Anticommuting sets for ten Majorana fermions with eleven couplings

The γᵢ are Hermitian, with γᵢγⱼ + γⱼγᵢ = 2δᵢⱼ, and act on 32 states, of both fermion parities. A string is a Hermitian product such as iγ₁γ₂, and squares to 1. Enclose the lowest eigenvalue E₀ of
  (a) H = iγ₁γ₃ − iγ₂γ₇ − iγ₈γ₉ − γ₁γ₂γ₄γ₅ + γ₁γ₂γ₅γ₈ + γ₁γ₃γ₆γ₉ + γ₁γ₃γ₇γ₁₀ + γ₂γ₃γ₅γ₉ + γ₂γ₇γ₈γ₁₀ − γ₄γ₇γ₈γ₁₀ − γ₅γ₆γ₇γ₈
  (b) H = −iγ₁γ₃ − 2iγ₂γ₇ − 3iγ₈γ₉ − 2γ₁γ₂γ₄γ₅ − γ₁γ₂γ₅γ₈ − 3γ₁γ₃γ₆γ₉ − 3γ₁γ₃γ₇γ₁₀ − 2γ₂γ₃γ₅γ₉ − γ₂γ₇γ₈γ₁₀ − 2γ₄γ₇γ₈γ₁₀ − 3γ₅γ₆γ₇γ₈

Bounds are rounded outwards (lower ones down, upper ones up). Percentages come from the rounded numbers as printed.

(a) Giving each term its own lowest eigenvalue, E₀ ≥ −11. These terms anticommute:
  iγ₁γ₃ with γ₁γ₂γ₄γ₅, γ₁γ₂γ₅γ₈, γ₂γ₃γ₅γ₉
  iγ₂γ₇ with γ₁γ₂γ₄γ₅, γ₁γ₂γ₅γ₈, γ₁γ₃γ₇γ₁₀, γ₂γ₃γ₅γ₉, γ₄γ₇γ₈γ₁₀, γ₅γ₆γ₇γ₈
  iγ₈γ₉ with γ₁γ₂γ₅γ₈, γ₁γ₃γ₆γ₉, γ₂γ₃γ₅γ₉, γ₂γ₇γ₈γ₁₀, γ₄γ₇γ₈γ₁₀, γ₅γ₆γ₇γ₈
  γ₁γ₂γ₄γ₅ with γ₁γ₂γ₅γ₈, γ₁γ₃γ₆γ₉, γ₁γ₃γ₇γ₁₀, γ₂γ₇γ₈γ₁₀, γ₄γ₇γ₈γ₁₀, γ₅γ₆γ₇γ₈
  γ₁γ₂γ₅γ₈ with γ₁γ₃γ₆γ₉, γ₁γ₃γ₇γ₁₀, γ₄γ₇γ₈γ₁₀
  γ₁γ₃γ₆γ₉ with γ₅γ₆γ₇γ₈
  γ₁γ₃γ₇γ₁₀ with γ₂γ₃γ₅γ₉, γ₅γ₆γ₇γ₈
  γ₂γ₃γ₅γ₉ with γ₂γ₇γ₈γ₁₀, γ₅γ₆γ₇γ₈
  γ₂γ₇γ₈γ₁₀ with γ₄γ₇γ₈γ₁₀
A sum Σ aP of mutually anticommuting strings squares to Σ a², so it is at least −√(Σ a²). Splitting the terms into such groups,
  −γ₁γ₂γ₄γ₅ + γ₁γ₂γ₅γ₈ + γ₁γ₃γ₆γ₉ ≥ −√(1 + 1 + 1) = −√3
  −iγ₂γ₇ − γ₅γ₆γ₇γ₈ + γ₂γ₃γ₅γ₉ + γ₁γ₃γ₇γ₁₀ ≥ −√(1 + 1 + 1 + 1) = −2
  −iγ₈γ₉ + γ₂γ₇γ₈γ₁₀ − γ₄γ₇γ₈γ₁₀ ≥ −√(1 + 1 + 1) = −√3
  iγ₁γ₃ ≥ −1
and E₀ ≥ −3 − 2√3 ≥ −6.4642.

Putting a = ⟨P⟩ gives Σ⟨P⟩² ≤ 1 on any such set. These inequalities can be added with weights, even where the sets overlap. The weighted sets
  4 × {iγ₁γ₃, γ₁γ₂γ₄γ₅, γ₁γ₂γ₅γ₈}
  1 × {γ₁γ₂γ₄γ₅, γ₁γ₃γ₆γ₉, γ₅γ₆γ₇γ₈}
  3 × {iγ₈γ₉, γ₁γ₂γ₅γ₈, γ₁γ₃γ₆γ₉}
  6 × {iγ₂γ₇, γ₁γ₃γ₇γ₁₀, γ₂γ₃γ₅γ₉, γ₅γ₆γ₇γ₈}
  1 × {γ₁γ₂γ₄γ₅, γ₂γ₇γ₈γ₁₀, γ₄γ₇γ₈γ₁₀}
  4 × {iγ₈γ₉, γ₂γ₇γ₈γ₁₀, γ₄γ₇γ₈γ₁₀}
add up to 4⟨iγ₁γ₃⟩² + 6⟨iγ₂γ₇⟩² + 7⟨iγ₈γ₉⟩² + 6⟨γ₁γ₂γ₄γ₅⟩² + 7⟨γ₁γ₂γ₅γ₈⟩² + 4⟨γ₁γ₃γ₆γ₉⟩² + 6⟨γ₁γ₃γ₇γ₁₀⟩² + 6⟨γ₂γ₃γ₅γ₉⟩² + 5⟨γ₂γ₇γ₈γ₁₀⟩² + 5⟨γ₄γ₇γ₈γ₁₀⟩² + 7⟨γ₅γ₆γ₇γ₈⟩² ≤ 19. By Cauchy–Schwarz, with each squared coupling divided by its coefficient in that sum,
  ⟨H⟩² ≤ 19·(1/4 + 1/6 + 1/7 + 1/6 + 1/7 + 1/4 + 1/6 + 1/6 + 1/5 + 1/5 + 1/7) = 7961/210,
so E₀ ≥ −6.1571.

For an upper bound, start from the uniform mixture with iγ₁γ₃ = iγ₆γ₉ = −1, iγ₂γ₇ = iγ₈γ₁₀ = 1. With c = cos θ and s = sin θ, U = exp(iθG/2) has U†PU = cP + i·sPG if P anticommutes with G. Apply U in turn for
  G = γ₁γ₂γ₃γ₁₀, c₁ = 21/29, s₁ = −20/29
  G = iγ₂γ₄, c₂ = 15/17, s₂ = −8/17
  G = γ₁γ₃γ₆γ₈, c₃ = 12/13, s₃ = −5/13
  G = iγ₁γ₃γ₅γ₇γ₈γ₉, c₄ = 12/13, s₄ = 5/13
Only products of the fixed strings have nonzero means in the starting state, so ⟨iγ₁γ₃⟩ = −1, ⟨iγ₂γ₇⟩ = c₁c₂c₄ = 3780/6409, ⟨iγ₈γ₉⟩ = −s₃ = 5/13, ⟨γ₁γ₂γ₄γ₅⟩ = ⟨γ₁γ₂γ₅γ₈⟩ = ⟨γ₂γ₃γ₅γ₉⟩ = 0, ⟨γ₁γ₃γ₆γ₉⟩ = −c₃c₄ = −144/169, ⟨γ₁γ₃γ₇γ₁₀⟩ = s₁c₄ = −240/377, ⟨γ₂γ₇γ₈γ₁₀⟩ = −c₂c₃ = −180/221, ⟨γ₄γ₇γ₈γ₁₀⟩ = −s₂c₃ = 96/221, ⟨γ₅γ₆γ₇γ₈⟩ = c₃s₄ = 60/169. This gives ⟨H⟩ = −1 − 3780/6409 − 5/13 − 144/169 − 240/377 − 180/221 − 96/221 − 60/169 ≤ −5.0669.

Hence −6.1571 ≤ E₀ ≤ −5.0669, a gap of 22% of the trial energy's depth below the spectrum's mean (at 0). Numerically (uncertified) E₀ ≈ −5.5754, so the lower bound has 53% of the slack. In the numerical ground state the sets have Σ⟨P⟩² ≈ 0.81, 0.86, 0.78, 0.90, 0.88, 0.93. Equality in the bound would need, among other things, ⟨γ₁γ₂γ₄γ₅⟩ ≈ 0.51, ⟨γ₂γ₃γ₅γ₉⟩ ≈ −0.51 and ⟨γ₁γ₂γ₅γ₈⟩ ≈ −0.44, where that state has 0.26, −0.30 and −0.27.

(b) Term by term, E₀ ≥ −23. Grouping the terms,
  −2γ₁γ₂γ₄γ₅ − γ₂γ₇γ₈γ₁₀ − 2γ₄γ₇γ₈γ₁₀ ≥ −√(4 + 1 + 4) = −3
  −2iγ₂γ₇ − 3γ₅γ₆γ₇γ₈ − 2γ₂γ₃γ₅γ₉ − 3γ₁γ₃γ₇γ₁₀ ≥ −√(4 + 9 + 4 + 9) = −√26
  −γ₁γ₂γ₅γ₈ − 3γ₁γ₃γ₆γ₉ − 3iγ₈γ₉ ≥ −√(1 + 9 + 9) = −√19
  −iγ₁γ₃ ≥ −1
and E₀ ≥ −4 − √19 − √26 ≥ −13.4580.

The weighted sets
  2 × {iγ₁γ₃, γ₁γ₂γ₄γ₅, γ₁γ₂γ₅γ₈}
  1 × {γ₁γ₂γ₄γ₅, γ₁γ₃γ₆γ₉, γ₅γ₆γ₇γ₈}
  5 × {iγ₈γ₉, γ₁γ₃γ₆γ₉, γ₅γ₆γ₇γ₈}
  1 × {iγ₂γ₇, γ₁γ₂γ₄γ₅, γ₁γ₃γ₇γ₁₀, γ₅γ₆γ₇γ₈}
  6 × {iγ₂γ₇, γ₁γ₃γ₇γ₁₀, γ₂γ₃γ₅γ₉, γ₅γ₆γ₇γ₈}
  2 × {iγ₂γ₇, γ₁γ₂γ₄γ₅, γ₁γ₂γ₅γ₈, γ₄γ₇γ₈γ₁₀}
  3 × {iγ₈γ₉, γ₂γ₇γ₈γ₁₀, γ₄γ₇γ₈γ₁₀}
add up to 2⟨iγ₁γ₃⟩² + 9⟨iγ₂γ₇⟩² + 8⟨iγ₈γ₉⟩² + 6⟨γ₁γ₂γ₄γ₅⟩² + 4⟨γ₁γ₂γ₅γ₈⟩² + 6⟨γ₁γ₃γ₆γ₉⟩² + 7⟨γ₁γ₃γ₇γ₁₀⟩² + 6⟨γ₂γ₃γ₅γ₉⟩² + 3⟨γ₂γ₇γ₈γ₁₀⟩² + 5⟨γ₄γ₇γ₈γ₁₀⟩² + 13⟨γ₅γ₆γ₇γ₈⟩² ≤ 20. By Cauchy–Schwarz,
  ⟨H⟩² ≤ 20·(1/2 + 4/9 + 9/8 + 4/6 + 1/4 + 9/6 + 9/7 + 4/6 + 1/3 + 4/5 + 9/13) = 270733/1638,
so E₀ ≥ −12.8563.

For an upper bound, start from the uniform mixture with iγ₁γ₃ = 1, iγ₄γ₈ = iγ₆γ₉ = iγ₇γ₁₀ = −1. Apply U in turn for
  G = γ₄γ₇γ₉γ₁₀, c₁ = 15/17, s₁ = −8/17
  G = iγ₁γ₃γ₅γ₆γ₈γ₁₀, c₂ = 12/13, s₂ = 5/13
  G = iγ₁γ₂γ₅γ₇γ₉γ₁₀, c₃ = 12/13, s₃ = 5/13
  G = γ₁γ₂γ₃γ₁₀, c₄ = 12/13, s₄ = −5/13
Then ⟨iγ₁γ₃⟩ = c₃ = 12/13, ⟨iγ₂γ₇⟩ = −c₂c₃s₄ = 720/2197, ⟨iγ₈γ₉⟩ = −s₁c₂c₃ = 1152/2873, ⟨γ₁γ₂γ₄γ₅⟩ = ⟨γ₂γ₇γ₈γ₁₀⟩ = 0, ⟨γ₁γ₂γ₅γ₈⟩ = −s₁s₃ = 40/221, ⟨γ₁γ₃γ₆γ₉⟩ = c₁c₂ = 180/221, ⟨γ₁γ₃γ₇γ₁₀⟩ = c₂c₃c₄ = 1728/2197, ⟨γ₂γ₃γ₅γ₉⟩ = c₂s₃ = 60/169, ⟨γ₄γ₇γ₈γ₁₀⟩ = c₁c₄ = 180/221, ⟨γ₅γ₆γ₇γ₈⟩ = s₂ = 5/13. This gives ⟨H⟩ = −12/13 − 2·(720/2197) − 3·(1152/2873) − 40/221 − 3·(180/221) − 3·(1728/2197) − 2·(60/169) − 2·(180/221) − 3·(5/13) ≤ −11.2583.

Hence −12.8563 ≤ E₀ ≤ −11.2583, a gap of 14% of the trial energy's depth below the spectrum's mean (at 0). Numerically E₀ ≈ −11.8862, so the lower bound has 61% of the slack. In the ground state the sets have Σ⟨P⟩² ≈ 0.91, 0.74, 0.94, 0.89, 0.95, 0.77, 0.91. Equality in the bound would need, among other things, ⟨γ₁γ₂γ₄γ₅⟩ ≈ 0.52, ⟨γ₂γ₃γ₅γ₉⟩ ≈ 0.52 and ⟨iγ₈γ₉⟩ ≈ 0.58, where that state has 0.24, 0.34 and 0.50.